Cluster expansion of a lattice gas on the fcc lattice of corners and face centres: how to share the energy among clusters

The infinite fcc lattice of corners and face centres consists of the integer points (x, y, z) with no odd coordinate (type A) or two (type B), with metric R² = x² + y² + z². Each site has an occupation n = 0 or 1, and H = Σ V nᵢnⱼ + Σ W nᵢnⱼnₖ − Σ μ nᵢ, counting each pair once, with couplings labelled by symmetry class. W acts on every image of the equilateral triangle (0,0,0), (1,1,0), (1,0,1) (6 per site).

class | R² | example | pairs per site
1 | 2 | (0,0,0) to (1,1,0), A–B | 3
1′ | 2 | (1,1,0) to (1,0,1), B–B | 3
2 | 4 | (−1,1,0) to (1,1,0), B–B, ends share 2 class-1 neighbours | 3/2

Bound the ground-state energy per site, E₀, for (V₁, V₁′, V₂, W, μ) = (6, 2, −2, 3, 8), (3, 3, 1, 1, 17) and (−10, 8, −2, 1, 13).

With spatial averages θ = ⟨n⟩, P = ⟨nᵢnⱼ⟩ and T = ⟨nᵢnⱼnₖ⟩, the energy per site is E = 3V₁P₁ + 3V₁′P₁′ + (3/2)V₂P₂ + 6WT − (1/4)μθ_A − (3/4)μθ_B. If a cluster's energy ε averages to E over its symmetry images, then E₀ ≥ min ε. Equal shares divide each coefficient by the number of such terms in the cluster. Optimized shares, from a linear program, move weight between terms that are congruent under the lattice's symmetries. Consistent marginals also allow differences of congruent products that are not in H, which average to zero too. Every bound is checked exactly on all states. The clusters need not be nested, and a site's letter also stands for its value.

sites | cluster | terms in θ_A, θ_B, P₁, P₁′, P₂, T | states up to symmetry
6 | a (1,0,−1), b (1,−1,0), c (0,0,0), d (2,0,0), e (1,1,0), f (1,0,1) | 2, 4, 8, 4, 2, 8 | 18
9 | a (−1,−1,0), b (1,−1,0), c (0,0,0), d (−1,1,0), e (1,1,0), f (0,−1,1), g (−1,0,1), k (1,0,1), l (0,1,1) | 1, 8, 8, 12, 6, 12 | 102
13 | a (0,−1,−1), b (−1,0,−1), c (1,0,−1), d (0,1,−1), e (−1,−1,0), f (1,−1,0), g (0,0,0), k (−1,1,0), l (1,1,0), m (0,−1,1), o (−1,0,1), p (1,0,1), r (0,1,1) | 1, 12, 12, 24, 12, 24 | 288
14 | a (0,−1,−1), b (2,−1,−1), c (1,0,−1), d (0,1,−1), e (2,1,−1), f (1,−1,0), g (0,0,0), k (2,0,0), l (1,1,0), m (0,−1,1), o (2,−1,1), p (1,0,1), r (0,1,1), s (2,1,1) | 2, 12, 16, 20, 10, 24 | 1326

The 6-site cluster can be checked by hand. The table below lists its states up to symmetry, with their sums of the terms in θ_A, θ_B, P₁, P₁′, P₂, T, and their energies.
For (6, 2, −2, 3, 8), equal shares for (θ_A, θ_B, P₁, P₁′, P₂, T) are (−1, −3/2, 9/4, 3/2, −3/2, 9/4), which gives ε₁ ≥ −9/2.
For (3, 3, 1, 1, 17), equal shares are (−17/8, −51/16, 9/8, 9/4, 3/4, 3/4), which gives ε₂ ≥ −45/8.
For (−10, 8, −2, 1, 13), equal shares are (−13/8, −39/16, −15/4, 6, −3/2, 3/4), which gives ε₃ ≥ −197/8.

abcdef | sums of its terms | 4ε₁ | 16ε₂ | 16ε₃
000000 | 0, 0, 0, 0, 0, 0 | 0 | 0 | 0
000001 | 0, 1, 0, 0, 0, 0 | −6 | −51 | −39
000011 | 0, 2, 0, 1, 0, 0 | −6 | −66 | 18
000100 | 1, 0, 0, 0, 0, 0 | −4 | −34 | −26
000101 | 1, 1, 1, 0, 0, 0 | −1 | −67 | −125
000111 | 1, 2, 2, 1, 0, 1 | 17 | −52 | −116
001100 | 2, 0, 0, 0, 0, 0 | −8 | −68 | −52
001101 | 2, 1, 2, 0, 0, 0 | 4 | −83 | −211
001111 | 2, 2, 4, 1, 0, 2 | 40 | −38 | −250
010010 | 0, 2, 0, 0, 1, 0 | −18 | −90 | −102
010011 | 0, 3, 0, 2, 1, 0 | −12 | −69 | 51
010110 | 1, 2, 2, 0, 1, 0 | −4 | −88 | −248
010111 | 1, 3, 3, 2, 1, 2 | 29 | −25 | −131
011110 | 2, 2, 4, 0, 1, 0 | 10 | −86 | −394
011111 | 2, 3, 6, 2, 1, 4 | 70 | 19 | −313
110011 | 0, 4, 0, 4, 2, 0 | −12 | −36 | 180
110111 | 1, 4, 4, 4, 2, 4 | 56 | 50 | −38
111111 | 2, 4, 8, 4, 2, 8 | 124 | 136 | −256

For (6, 2, −2, 3, 8), take particles only where y ≡ 1 mod 2 (4-site cell, space group P4/mmm). Its moments (θ_A, θ_B, P₁, P₁′, P₂, T) are (0, 2/3, 0, 1/3, 2/3, 0), so E₀ ≤ −4. The table gives a lowest state of each cluster under equal shares, and its lower bounds. Gaps, in brackets, are relative to the ordering energy (a uniformly random configuration’s energy minus this one’s), 7/2 + 4 = 15/2. Consistent marginals gain nothing over optimized shares on these clusters. An entry “same” repeats the bound to its left.

sites | lowest state | equal | optimized
6 | 010010 | −9/2 (6.7%) | same
9 | 110110000 | −5 (13%) | −4
13 | 0110110110110 | −4 | same
14 | 11011000011011 | −32/5 (32%) | −4

So E₀ = −4. On 9 sites equal shares pick 110110000, which, averaged over the cluster's symmetries, gives ⟨a⟩ = 1 but ⟨f⟩ = 0, although these are congruent.

For (3, 3, 1, 1, 17), take particles only at (0,0,0), (0,1,1), (0,0,2), (1,0,3), with periods (2,0,0), (0,2,0), (0,0,4) (8-site cell, space group P4₂/mmc). Its moments are (1, 1/3, 1/3, 0, 1/6, 0), so E₀ ≤ −21/4. Gaps, in brackets, are relative to the ordering energy, −23/8 + 21/4 = 19/8. Consistent marginals gain nothing over optimized shares on these clusters.

sites | lowest state | equal | optimized
6 | 010010 | −45/8 (16%) | same
9 | 110110001 | −175/32 (9.2%) | −21/4
13 | 0001111000001 | −21/4 | same
14 | 11011000011011 | −73/10 (86%) | −21/4

So E₀ = −21/4.

For (−10, 8, −2, 1, 13), take vacancies only at (1,0,1), with periods (2,0,0), (0,2,0), (0,0,2) (4-site cell, space group P4/mmm). Its moments are (1, 2/3, 2/3, 1/3, 2/3, 1/3), so E₀ ≤ −87/4. Gaps, in brackets, are relative to the ordering energy, −8 + 87/4 = 55/4. Consistent marginals gain nothing over optimized shares on these clusters.

sites | lowest state | equal | optimized
6 | 011110 | −197/8 (21%) | same
9 | 111110110 | −409/16 (28%) | −87/4
13 | 0110111110110 | −87/4 | same
14 | 11011011011011 | −543/20 (39%) | −87/4

So E₀ = −87/4. On 9 sites equal shares pick 111110110, which gives ⟨ac⟩ = 1 but ⟨cf⟩ = 1/2.

The linear programs for the two largest clusters took 0.1 s on 13 sites and 0.5 s on 14 sites.